The three lowest S levels of four bosons on a centre of charge 6, by Lehmann's method

Four identical spinless bosons of unit mass and charge −1 move around a fixed charge Z = 6. In the continuum and in atomic units, H = Σᵢ(pᵢ²/2 − 6/rᵢ) + Σᵢ<ⱼ 1/rᵢⱼ. The sector S has L = 0 and even parity, with multiplets at E₁ ≤ E₂ ≤ …. Enclose E₁, E₂ and E₃.

Bounds and ranges are rounded outwards (lower ends down, upper ends up), with c and η rounded up. Gaps and the last table's ranges come from the printed numbers.

For a large nuclear charge Z, first-order perturbation theory gives:
order as Z → ∞ | configuration | energy | at Z = 6
1 | 1s⁴ | −(2)Z² + 3.7500Z | −49.50
2 | 1s³2s | −(13/8)Z² + 2.5705Z | −43.08
3 | 1s³3s | −(14/9)Z² + 2.1908Z | −42.86
4 | 1s³4s | −(49/32)Z² + 2.0549Z | −42.80

Lehmann's method needs a proved count of the S levels below some ρ. Bazley's inequality 1/r₁₂ ≥ P(P r₁₂ P)⁻¹P gives solvable Hamiltonians below H, where P projects on pairs from a set of hydrogenic and compact Slater-type orbitals. All omitted orbitals of each l are lowered to the first of them (marked ≥) and feel no repulsion, so the lowest state that uses one is infinitely degenerate, and caps every bound.
orbitals | states | cap (core + omitted orbitals) | E₁ ≥ | E₂ ≥ | E₃ ≥ | E₄ ≥
no repulsion | – | – | −72 | −58.5 | −56 | −55.125
1s–4s | 35 | S + ≥5s at −46.217 | −55.108 | −46.967 | −46.217 | −46.217
1s–6s + 9 compact | 1285 | S + ≥7s at −44.124 | −52.139 | −45.115 | −44.323 | −44.124
1s–6s + 14 compact | 3600 | S + ≥7s at −44.074 | −52.044 | −45.038 | −44.264 | −44.074
1s–7s + 14 compact | 4265 | S + ≥8s at −43.988 | −52.044 | −45.038 | −44.263 | −44.011
1s–7s + 25 compact | 22303 | S + ≥8s at −43.939 | −51.957 | −44.971 | −44.209 | −43.960
1s–7s, 2p + 25 compact | 25356 | S + ≥8s at −43.939 | −51.957 | −44.960 | −44.209 | −43.960

From above, 500 Gaussians exp(−Σ aᵢⱼ rᵢ·rⱼ), projected on S, give E₁ ≤ −51.772613, E₂ ≤ −44.84635 and E₃ ≤ −44.0986. E₁ and E₂ are at least 6.8 apart; E₂ and E₃ are at least 0.63 apart; E₃ and E₄ are at least 0.13 apart. So exactly three levels lie below ρ = −43.960.

If (H − x)(H − ρ)/(H + c) is negative on a j-dimensional trial space, with H + c > 0, at least j levels lie between x and ρ. For normalized Ritz vectors ψᵢ with values Uᵢ, the inverse is needed only on Rᵢ = (H − Uᵢ)ψᵢ, and only from above (Goerisch). Split H into kinetic and potential energy, T + V. In this sector H ≥ −51.957, so a dilation gives 0.72T + V ≥ −51.957/0.72. Hence H + c ≥ 0.28(T + 4) for c = 73.3 ≥ 0.28 × 4 + 51.957/0.72. Heat kernels then give a matrix η ≥ ⟨Rᵢ,(T + 4)⁻¹Rⱼ⟩. As (ρ + c)/0.28 ≤ 105, level i loses about 105ηᵢᵢ/(ρ − Uᵢ) while that is well below the spacings. Otherwise a higher vector's loss can drag down the levels beneath it. The proved bounds solve the whole 3×3 problem, in ball arithmetic.
25 Gaussians (2.6 s):
  U₁ = −51.737, ‖R₁‖² = 184, η₁₁ = 0.0303, proved E₁ ≥ −63.6
  U₂ = −44.784, ‖R₂‖² = 297, η₂₂ = 0.0599, proved E₂ ≥ −52.14
  U₃ = −44.0488, ‖R₃‖² = 284, η₃₃ = 0.0493, proved E₃ ≥ −50.46
70 Gaussians (12 s):
  U₁ = −51.7695, ‖R₁‖² = 98.5, η₁₁ = 0.00312, proved E₁ ≥ −51.8113
  U₂ = −44.842, ‖R₂‖² = 89.0, η₂₂ = 0.00358, proved E₂ ≥ −46.46
  U₃ = −44.095, ‖R₃‖² = 88.8, η₃₃ = 0.00330, proved E₃ ≥ −45.26
200 Gaussians (78 s):
  U₁ = −51.77244, ‖R₁‖² = 26.8, loss ≈ 105 × 1.93×10⁻⁴/7.81 = 0.0026, proved E₁ ≥ −51.77503
  U₂ = −44.8461, ‖R₂‖² = 27.1, loss ≈ 105 × 2.54×10⁻⁴/0.886 = 0.030, proved E₂ ≥ −44.8762
  U₃ = −44.098, ‖R₃‖² = 26.5, loss ≈ 105 × 2.44×10⁻⁴/0.138 = 0.19, proved E₃ ≥ −44.282
500 Gaussians (510 s):
  U₁ = −51.772613, ‖R₁‖² = 9.06, loss ≈ 105 × 1.43×10⁻⁵/7.81 = 1.9×10⁻⁴, proved E₁ ≥ −51.772805
  U₂ = −44.84635, ‖R₂‖² = 7.00, loss ≈ 105 × 1.74×10⁻⁵/0.886 = 0.0021, proved E₂ ≥ −44.84842
  U₃ = −44.0986, ‖R₃‖² = 6.66, loss ≈ 105 × 1.72×10⁻⁵/0.139 = 0.013, proved E₃ ≥ −44.1117

Lower bounds with 500 Gaussians, and gaps relative to binding energies of about 8.22, 1.29 and 0.547:
method | E₁ | E₂ | E₃
comparison Hamiltonian | −51.957 (2.2%) | −44.960 (8.8%) | −44.209 (20%)
Lehmann without the weight 1/(H + c) | −92.2 (492%) | −53.32 (657%) | −52.34 (1500%)
one vector, ρ = the next comparison level | −51.772826 (0.0026%) | −44.84919 (0.22%) | −44.1117 (2.4%)
one vector, ρ = the bound just proved for the level above | −51.772824 (0.0026%) | −44.84883 (0.19%) | −44.1117 (2.4%)
all three vectors together | −51.772805 (0.0023%) | −44.84842 (0.16%) | −44.1117 (2.4%)
For E₁, moving ρ from −44.960 to −43.960 by including the higher vectors narrows the gap by a factor of 1.1.

The S continuum starts at the lowest S level of three bosons, which a separate calculation puts in [−43.55163, −43.55161]. The best enclosures follow, with each binding energy also written as 4.5/ν². The last two columns are the trial states', and uncertified.
i | Eᵢ | Eᵢ − E₁ | binding | ν | ⟨Σrᵢ⟩ | repulsion
1 | [−51.772805, −51.772613] | 0 | [8.22098, 8.22120] | [0.7398414, 0.7398514] | 1.24 | 17.96
2 | [−44.84842, −44.84635] | [6.9241, 6.9265] | [1.2947, 1.2969] | [1.8627, 1.8644] | 2.61 | 11.90
3 | [−44.1117, −44.0986] | [7.660, 7.675] | [0.546, 0.561] | [2.832, 2.871] | 4.98 | 10.66